Ground-state bootstrap of a Fermi–Pasta–Ulam–Tsingou chain with fixed ends

On the whole of ℝ³, with ħ = 1, H = ½(p_x² + p_y² + p_z²) + V and
  V = −0.5[x² + (y − x)² + (z − y)² + z²] + 0.1[x⁴ + (y − x)⁴ + (z − y)⁴ + z⁴].
Bound the ground energy E₀ on both sides.

Bounds, including derived ones, are rounded outwards (lower ones down, upper ones up). Widths and growth factors come from the printed numbers, and keep two significant digits.

Expanded, V = 0.2x⁴ − 0.4x³y + 0.6x²y² − 0.4xy³ + 0.2y⁴ − 0.4y³z + 0.6y²z² − 0.4yz³ + 0.2z⁴ − x² + xy − y² + yz − z². The ground state is invariant under (x, y, z) → (−x, −y, −z) and (x, z) → (z, x). The partial derivatives of V are
  V_x = 0.8x³ − 1.2x²y + 1.2xy² − 0.4y³ − 2x + y
  V_y = −0.4x³ + 1.2x²y − 1.2xy² + 0.8y³ − 1.2y²z + 1.2yz² − 0.4z³ + x − 2y + z
  V_z = −0.4y³ + 1.2y²z − 1.2yz² + 0.8z³ + y − 2z
Stationarity, ⟨[H, O]⟩ = 0, gives
  O = xp_x: ⟨p_x²⟩ = 0.8⟨x⁴⟩ − 1.2⟨x³y⟩ + 1.2⟨x²y²⟩ − 0.4⟨xy³⟩ − 2⟨x²⟩ + ⟨xy⟩
  O = yp_y: ⟨p_y²⟩ = −0.4⟨x³y⟩ + 1.2⟨x²y²⟩ − 1.2⟨xy³⟩ + 0.8⟨y⁴⟩ − 1.2⟨y³z⟩ + 1.2⟨y²z²⟩ − 0.4⟨yz³⟩ + ⟨xy⟩ − 2⟨y²⟩ + ⟨yz⟩
  O = xp_y − yp_x: −0.4⟨x⁴⟩ + 0.4⟨x³y⟩ − 0.4⟨xy³⟩ − 1.2⟨xy²z⟩ + 1.2⟨xyz²⟩ − 0.4⟨xz³⟩ + 0.4⟨y⁴⟩ + ⟨x²⟩ + ⟨xz⟩ − ⟨y²⟩ = 0
  O = yp_z − zp_y: 0.4⟨x³z⟩ − 1.2⟨x²yz⟩ + 1.2⟨xy²z⟩ − 0.4⟨y⁴⟩ + 0.4⟨y³z⟩ − 0.4⟨yz³⟩ + 0.4⟨z⁴⟩ − ⟨xz⟩ + ⟨y²⟩ − ⟨z²⟩ = 0
So E₀ = ⟨ε⟩, with ε = 0.6x⁴ − 1.2x³y + 1.8x²y² − 1.2xy³ + 0.6y⁴ − 1.2y³z + 1.8y²z² − 1.2yz³ + 0.6z⁴ − 2x² + 2xy − 2y² + 2yz − 2z².

Every state has ⟨O†O⟩ ≥ 0, and the ground state also has ⟨O†[H, O]⟩ ≥ 0, as O cannot lower its energy. For O = ∂_x + W, with a polynomial W, these are ⟨P⟩ ≥ 0 and ⟨N⟩ ≥ 0, where
  P = xV_x + W² − W_x, N = ½V_xx − 2WV_x + 0.5|∇W|², and likewise in the other variables.

From below:
  O = ∂_x + 0.3x − 0.1y: P₁ = 0.8x⁴ − 1.2x³y + 1.2x²y² − 0.4xy³ − 1.91x² + 0.94xy + 0.01y² − 0.3
  O = ∂_y − 0.1x + 0.3y − 0.1z: P₂ = −0.4x³y + 1.2x²y² − 1.2xy³ + 0.8y⁴ − 1.2y³z + 1.2y²z² − 0.4yz³ + 0.01x² + 0.94xy + 0.02xz − 1.91y² + 0.94yz + 0.01z² − 0.3
  O = ∂_z − 0.1y + 0.3z: P₃ = −0.4y³z + 1.2y²z² − 1.2yz³ + 0.8z⁴ + 0.01y² + 0.94yz − 1.91z² − 0.3
  ε − 0.5P₁ − 0.5P₂ − 0.5P₃ = 0.2x⁴ − 0.4x³y + 0.6x²y² − 0.4xy³ + 0.2y⁴ − 0.4y³z + 0.6y²z² − 0.4yz³ + 0.2z⁴ − 1.05x² + 1.06xy − 0.01xz − 1.055y² + 1.06yz − 1.05z² + 0.45
This equals −2.4 + Σ vᵀGv, where the positive pivots of G's Gaussian elimination show that it is a sum of squares:
  v = (z², yz, y², xy, x², 1), G = [0.2, −0.2, 0.099, 0, 0, −0.5282; −0.2, 0.402, −0.2, 0, 0, 0.53; 0.099, −0.2, 0.2, −0.2, 0.099, −0.5275; 0, 0, −0.2, 0.402, −0.2, 0.53; 0, 0, 0.099, −0.2, 0.2, −0.5282; −0.5282, 0.53, −0.5275, 0.53, −0.5282, 2.85], pivots ≈ 0.20, 0.20, 0.10, 0.0040, 0.10, 0.052
  v = (z, x), G = [0.0064, −0.005; −0.005, 0.0064], pivots ≈ 0.0064, 0.0025
Hence E₀ ≥ −2.4.

From above:
  O = ∂_x + 1.3x: N₄ = −2.08x⁴ + 3.12x³y − 3.12x²y² + 1.04xy³ + 6.4x² − 3.8xy + 0.6y² − 0.155
  O = ∂_y + 2.3y: N₅ = 1.84x³y − 5.52x²y² + 5.52xy³ − 3.68y⁴ + 5.52y³z − 5.52y²z² + 1.84yz³ + 0.6x² − 5.8xy + 10.4y² − 5.8yz + 0.6z² + 1.645
  O = ∂_z + 1.3z: N₆ = 1.04y³z − 3.12y²z² + 3.12yz³ − 2.08z⁴ + 0.6y² − 3.8yz + 6.4z² − 0.155
  −ε − 0.29N₄ − 0.17N₅ − 0.29N₆ = 0.0032x⁴ − 0.0176x³y + 0.0432x²y² − 0.04xy³ + 0.0256y⁴ − 0.04y³z + 0.0432y²z² − 0.0176yz³ + 0.0032z⁴ + 0.042x² + 0.088xy − 0.116y² + 0.088yz + 0.042z² − 0.18975
This equals −0.35 + 0.06x² + 0.06z² + vᵀGv:
  v = (z², yz, y², xy, x², 1), G = [0.0032, −0.0088, 0.004, 0, 0, −0.009; −0.0088, 0.0352, −0.02, 0, 0, 0.044; 0.004, −0.02, 0.0256, −0.02, 0.004, −0.058; 0, 0, −0.02, 0.0352, −0.0088, 0.044; 0, 0, 0.004, −0.0088, 0.0032, −0.009; −0.009, 0.044, −0.058, 0.044, −0.009, 0.16025], pivots ≈ 0.0032, 0.011, 0.013, 0.0050, 4.7×10⁻⁴, 0.024
Hence E₀ ≤ 0.35.

Give weight 1 to x, y and z and weight 2 to each momentum. Both conditions, for all O up to a total weight, and stationarity, for products of two such O, form a semidefinite program in the moments. Its least and greatest ⟨H⟩ bound E₀, and its duals are checked exactly. The width between the bounds is relative to the zero-point energy, E₀ − min V ≈ 1.96.

constraints | free moments | lower | upper | width | seconds
⟨V⟩ with position moments only | 13 | −2.5001 | none | — | 0.03
weight 2, without ⟨O†[H, O]⟩ ≥ 0 | 12 | −2.30 | none | — | 0.04
weight 2 (13 operators) | 12 | −2.30 | −0.10 | 1.1 | 0.08
weight 3 (32 operators) | 32 | −0.65 | −0.11 | 0.28 | 0.2
weight 4 (71 operators) | 65 | −0.5426 | −0.33 | 0.11 | 1
weight 5 (140 operators) | 129 | −0.53684 | −0.521 | 0.0081 | 11
weight 6 (259 operators) | 225 | −0.536609 | −0.53630 | 1.6×10⁻⁴ | 100

Trial states give E₀ ≤ −0.31 (Hartree product) and E₀ ≤ −0.536579 (24 oscillator states a variable). The bootstrap's upper bound passes the first at weight 4.

With constraints left out at weight 4, each bound's distance from the opposite end of the best interval, [−0.536609, −0.536579], grows by the factor in brackets:

restriction | lower | upper
no product of two momenta | −0.567 (×5.1) | −0.30 (×1.1)
⟨O†O⟩ only without momenta | −1.69 (×190) | −0.25 (×1.4)
⟨O†[H, O]⟩ ≥ 0 only to weight 3, stationarity kept | −0.65 (×19) | −0.11 (×2.1)
⟨O†O⟩ only to weight 3 | −0.64 (×17) | −0.27 (×1.3)
no O of weight 4 acts on x or z | −0.635 (×16) | −0.12 (×2.0)

The same constraints bound other means. The further columns are uncertified.

mean of | certified at weight 4 | a loose optimum at weight 2, without ⟨O†[H, O]⟩ ≥ 0 | Hartree product state
x² | [1.22, 1.71] | 2.56 | 1.47
y² | [0.7, 2.7] | 2.49 | 0.98
xy | [0.2, 1.5] | 1.21 | 0.59
xz | [−0.4, 1.2] | 0.78 | 0.83
x⁴ | [3.4, 5.3] | 6.57 | 4.23
p_x² | [0.33, 0.59] | 0.13 | 0.47

The covariance of x and y is in [0.2, 1.5], so they are correlated. O = x + 0.82y + z − 0.05x³ − 0.04x²y − 0.01x²z − 0.01xz² − 0.04yz² − 0.05z³ has zero mean, ⟨O[H, O]⟩ ≤ 0.9223 and ⟨O²⟩ ≥ 2.4948, so E₁ − E₀ ≤ 0.370 (diagonalization gives 0.185). The harmonic approximation min V + ½Σω, with min V ≈ −2.5 and ω ≈ 1.08, 2, 2.61, gives 0.345, which is provably too high.